11 to 51 fermions held together by springs and a Gaussian core

N identical fermions move in the three-dimensional continuum at zero total momentum, with H = Σpᵢ²/2m + Σv(rᵢⱼ) over all pairs and v(r) = r² + 8 exp(−(r/0.5)²). Units are ħ = m = 1. They have three spin states. Bound the bottom E of the spectrum when these hold 5 + 4 + 2, 10 + 5 + 4 or 35 + 9 + 7 particles.

Bounds are rounded outwards (lower ones down, upper ones up). Gaps come from the printed numbers.

Pairs. At zero total momentum H is the sum over pairs of ap² + v with a = 2/N (Hall–Post), so an even pair is above that operator's lowest even level, and an odd pair above its lowest odd one. Even pairs outnumber odd ones by at most Σ(column − row) over the Young diagram whose columns are the spin populations.
Stars. H is also half the sum, over each choice of a central particle, of the others moving independently around it in ap² + v with a = 1/(N − 1) (Lévy-Leblond). They must fill its levels by Pauli's rule. Let Fₙ be the sum of the lowest n states; labels such as 1p count the levels within a partial wave. A spin state with n particles then contributes [(N − n)Fₙ + nFₙ₋₁]/2.
Upper bounds come from determinants of oscillator orbitals, the lowest being exp(−r²/2s), filled in the order x, y, z, xx, xy, xz, yy, …. With Q quanta, their internal kinetic energy is (Q + (3/2)(N − 1))/2s, and their potential energy is a sum of Talmi integrals Iₖ, the means of v in the densities r²ᵏ exp(−r²/2s). As v is convex in r², any tangent α + λr² lies below it, and that solvable problem bounds E from the same side (envelope theory).

N = 5 + 4 + 2. At a = 2/11 the even and odd levels are at least 2.154 and 2.542. The diagram gives −9, so at least 32 of the 55 pairs are odd, and E ≥ 23 × 2.154 + 32 × 2.542 ≥ 130.8. At a = 1/10 the lowest states are at or above 1.897 (1s), 2.117 (1p ×3) and 2.501 (1d ×5), so E ≥ 3 F₅ + 6 F₄ + 2 F₃ + 4.5 F₂ + F₁ = 3 × 10.749 + 6 × 8.248 + 2 × 6.131 + 4.5 × 4.014 + 1 × 1.897 ≥ 113.9. The determinant has Q = 9 and ⟨H⟩ = 12/s + (73/4)I₀ + (231/8)I₁ + 3I₂ + (39/8)I₃. At s = 0.311, I₀, I₁, … ≈ 2.1611, 1.9071, 2.2779, 2.8279, so ⟨H⟩ ≈ 38.59 + 115.13 and E ≤ 153.8. The tangent at r = 1.09 has α ≈ 0.3972 and λ ≈ 0.7238, so E ≥ 55α + 24√(22λ) ≥ 117.6.

N = 10 + 5 + 4. At a = 2/19 the even and odd levels are at least 1.917 and 2.147. The diagram gives −48, so on average at least 109.5 of the 171 pairs are odd, and E ≥ 61.5 × 1.917 + 109.5 × 2.147 ≥ 352.9. At a = 1/18 the lowest states are at or above 1.706 (1s), 1.830 (1p ×3), 2.059 (1d ×5) and 2.369 (1f ×7), so E ≥ 4.5 F₁₀ + 5 F₉ + 7 F₅ + 10 F₄ + 2 F₃ = 4.5 × 19.860 + 5 × 17.491 + 7 × 9.255 + 10 × 7.196 + 2 × 5.366 ≥ 324.3. The determinant has Q = 23 and ⟨H⟩ = 25/s + (2621/64)I₀ + (1439/16)I₁ − (169/32)I₂ + (679/16)I₃ + (189/64)I₄. At s = 0.254, I₀, I₁, … ≈ 2.277, 1.770, 1.943, 2.340, 2.812, so ⟨H⟩ ≈ 98.43 + 349.79 and E ≤ 448.3. The tangent at r = 1.06 has α ≈ 0.4910 and λ ≈ 0.6425, so E ≥ 171α + 50√(38λ) ≥ 331.0.

N = 35 + 9 + 7. At a = 2/51 the even and odd levels are at least 1.615 and 1.703. The diagram gives −629, so at least 952 of the 1275 pairs are odd, and E ≥ 323 × 1.615 + 952 × 1.703 ≥ 2142. At a = 1/50 the lowest states are at or above 1.477 (1s), 1.522 (1p ×3), 1.609 (1d ×5), 1.736 (1f ×7), 1.896 (1g ×9) and 2.085 (1h ×11), so E ≥ 8 F₃₅ + 17.5 F₃₄ + 21 F₉ + 4.5 F₈ + 22 F₇ + 3.5 F₆ = 8 × 64.154 + 17.5 × 62.069 + 21 × 14.088 + 4.5 × 12.479 + 22 × 10.870 + 3.5 × 9.261 ≥ 2222. The determinant has Q = 127 and ⟨H⟩ = 101/s + ⟨V⟩. At s = 0.168, ⟨H⟩ ≈ 601.2 + 2602.0 and E ≤ 3204. The tangent at r = 1.04 has α ≈ 0.5631 and λ ≈ 0.5771, so E ≥ 1275α + 202√(102λ) ≥ 2267.

Summary. The first bound puts every pair in the even level. The gap is between the best lower bound and the upper one, relative to the trial state's kinetic energy.
N | no Pauli rule | parity | stars | envelope | upper bound | gap
5 + 4 + 2 | 118.4 | 130.8 | 113.9 | 117.6 | 153.8 | 60% (parity)
10 + 5 + 4 | 327.8 | 352.9 | 324.3 | 331.0 | 448.3 | 97% (parity)
35 + 9 + 7 | 2059 | 2142 | 2222 | 2267 | 3204 | 156% (envelope)